Order of two Bloch levels at Y in an orthorhombic lattice with space group Pcca

A particle in the infinite continuum has H = −∇² + V, with

V = −0.5 C₁ − 0.6 C₂ + 0.5 C₃
C₁ = cos y
C₂ = cos x sin y sin z
C₃ = sin x sin 2z

The coordinates are the phases bᵢ·r of the cell's reciprocal basis, so ∇² = ∂x² + 1.5∂y² + 2∂z², with energies in units of ħ²b₁²/2m. Reciprocal vectors G = (h, j, l) have integer entries, and |G|² = h² + 1.5j² + 2l².

At Bloch vector k = (0, 1/2, 0), sector A is even under (x, y, z) → (−x + π, y, z + π), (x, −y, z + π) and (x + π, −y, −z + π). Sector B is even under (−x + π, y, z + π) and (−x, y, −z + π), and odd under (x, −y, z + π). Bound their lowest levels, E_A and E_B, and Δ = E_B − E_A.

Bounds and percentage ranges are rounded outwards (lower limits down, upper ones up). Percentages, and bounds on Δ for this V, come from the printed numbers.

Term by term V ≥ −(0.5×1 + 0.6×1 + 0.5×1) = −1.6, and subdividing the cell proves V ≥ v = −1.01.

Sector A has symmetrized waves of kinetic energy 0.375, 3.375, 3.375, …, of which eight are needed.

function | kinetic energy t | mean square
f₁ = cos(y/2) | 0.375 | 1/2
f₂ = cos x sin(y/2) sin z | 3.375 | 1/8
f₃ = cos(3y/2) | 3.375 | 1/2
f₄ = cos x sin(3y/2) sin z | 6.375 | 1/8
f₅ = sin x cos(y/2) sin 2z | 9.375 | 1/8
f₆ = cos(5y/2) | 9.375 | 1/2
f₇ = cos x sin(5y/2) sin z | 12.375 | 1/8
f₈ = sin x cos(3y/2) sin 2z | 12.375 | 1/8

C₁f₁ = (1/2) f₁ + (1/2) f₃
C₂f₁ = (1/2) f₂ + (1/2) f₄
C₃f₁ = f₅
Vf₁ = −0.25 f₁ − 0.3 f₂ − 0.25 f₃ − 0.3 f₄ + 0.5 f₅
C₁f₃ = (1/2) f₁ + (1/2) f₆
C₂f₃ = −(1/2) f₂ + (1/2) f₇
C₃f₃ = f₈
Vf₃ = −0.25 f₁ + 0.3 f₂ − 0.25 f₆ − 0.3 f₇ + 0.5 f₈

So f₁ has energy θ = 0.375 − 0.25 = 0.125, and squared couplings (after normalization) w₂ = 0.3²/4 = 0.0225, w₃ = 0.25² = 0.0625, w₄ = 0.3²/4 = 0.0225 and w₅ = 0.5²/4 = 0.0625. Orthogonal to f₁ and f₃, H ≥ t + v ≥ 3.375 − 1.01 = 2.365. So E = 0.0856 is a lower bound if the Schur complement of H − E on f₁ and f₃ is nonnegative. Each other function lowers that by at most the product of its couplings over t + v − E, which leaves 1/2 × [[a, b], [b, c]], with
a = 0.0394 − 0.0225/2.2794 − 0.0225/5.2794 − 0.0625/8.2794 ≥ 0.01771
c = 3.2894 − 0.0225/2.2794 − 0.0625/8.2794 − 0.085/11.2794 ≥ 3.26444
|b| = |−0.25 + 0.0225/2.2794| ≤ 0.24013
As a > 0 and ac ≥ b², E_A ≥ 0.0856. From above, f₁ + u f₃ has energy (0.125 − 0.5 u + 3.375 u²)/(1 + u²), and u = 0.076 gives E_A ≤ 0.1059.

Sector B starts at t = 0.375, 3.375, 3.375, …, of which eight are needed.

function | t | mean square
g₁ = sin(y/2) | 0.375 | 1/2
g₂ = cos x cos(y/2) sin z | 3.375 | 1/8
g₃ = sin(3y/2) | 3.375 | 1/2
g₄ = cos x cos(3y/2) sin z | 6.375 | 1/8
g₅ = sin x sin(y/2) sin 2z | 9.375 | 1/8
g₆ = sin(5y/2) | 9.375 | 1/2
g₇ = cos x cos(5y/2) sin z | 12.375 | 1/8
g₈ = sin x sin(3y/2) sin 2z | 12.375 | 1/8

C₁g₁ = −(1/2) g₁ + (1/2) g₃
C₂g₁ = (1/2) g₂ − (1/2) g₄
C₃g₁ = g₅
Vg₁ = 0.25 g₁ − 0.3 g₂ − 0.25 g₃ + 0.3 g₄ + 0.5 g₅
C₁g₃ = (1/2) g₁ + (1/2) g₆
C₂g₃ = (1/2) g₂ − (1/2) g₇
C₃g₃ = g₈
Vg₃ = −0.25 g₁ − 0.3 g₂ − 0.25 g₆ + 0.3 g₇ + 0.5 g₈

Here θ = 0.375 + 0.25 = 0.625, and w₂ = 0.3²/4 = 0.0225, w₃ = 0.25² = 0.0625, w₄ = 0.3²/4 = 0.0225 and w₅ = 0.5²/4 = 0.0625. Keeping g₁ and g₃, with E = 0.5748 below 3.375 − 1.01:
a = 0.0502 − 0.0225/1.7902 − 0.0225/4.7902 − 0.0625/7.7902 ≥ 0.02491
c = 2.8002 − 0.0225/1.7902 − 0.0625/7.7902 − 0.085/10.7902 ≥ 2.77173
|b| = |−0.25 − 0.0225/1.7902| ≤ 0.26257
As a > 0 and ac ≥ b², E_B ≥ 0.5748. From above, g₁ + u g₃ has energy (0.625 − 0.5 u + 3.375 u²)/(1 + u²), and u = 0.09 gives E_B ≤ 0.6025.

So far 0.4689 ≤ Δ ≤ 0.5169, which already puts A lower. Now let P project on a sector's n functions of least kinetic energy, listed above or not. Ritz's upper bound ignores the rest. Schur's lower bound keeps the couplings to them, but lowers V to −1.01 among them. Aronszajn's lowers W = V + 1.01 ≥ 0 to WP(PWP)⁻¹PW, and also bounds the second level, which Temple's inequality needs.

sector | n | Ritz (upper) | Schur | Aronszajn | Temple | (upper − best lower)/splitting | time
A | 1 | 0.125 | 0.076 | 0.078 | 0.049 | 9.5% | 4 ms
A | 3 | 0.101 | 0.088 | 0.088 | 0.072 | 2.6% | 4 ms
A | 7 | 0.0964 | 0.0888 | 0.0889 | 0.0766 | 1.5% | 4 ms
A | 16 | 0.0894165 | 0.0894099 | 0.0894099 | 0.0893718 | 0.0013% | 5 ms
B | 1 | 0.625 | 0.565 | 0.567 | 0.527 | 12% | 4 ms
B | 3 | 0.592 | 0.580 | 0.580 | 0.558 | 2.4% | 4 ms
B | 7 | 0.5889 | 0.5807 | 0.5808 | 0.5630 | 1.6% | 4 ms
B | 16 | 0.5818650 | 0.5818552 | 0.5818552 | 0.5817833 | 0.0020% | 5 ms

Hence 0.4924387 ≤ Δ ≤ 0.4924551, and A is lower. Among all the levels at this k (uncertified), E_A is band 1 and E_B is band 2.

First-order perturbation theory gives Δ = 0.5. Second order gives 0.125 − 0.085/3 − 0.0225/6 − 0.0625/9 ≈ 0.08597 for A, which is provably too low, by about 0.70% of |Δ|. For B it gives 0.625 − 0.085/3 − 0.0225/6 − 0.0625/9 ≈ 0.58597, which is provably too high, by 0.83% to 0.84% of |Δ|.

By Hellmann–Feynman, ⟨C⟩ is a level's slope in that term's amplitude. The means in the converged states are uncertified, and the last column is proved.

term | mean in f₁ | in state A | in g₁ | in state B | Δ without the term
C₁ | 1/2 | 0.57 | −1/2 | −0.40 | [−0.000001, 0.000001]
C₂ | 0 | 0.03 | 0 | 0.05 | [0.496, 0.497]
C₃ | 0 | −0.03 | 0 | −0.03 | [0.492, 0.493]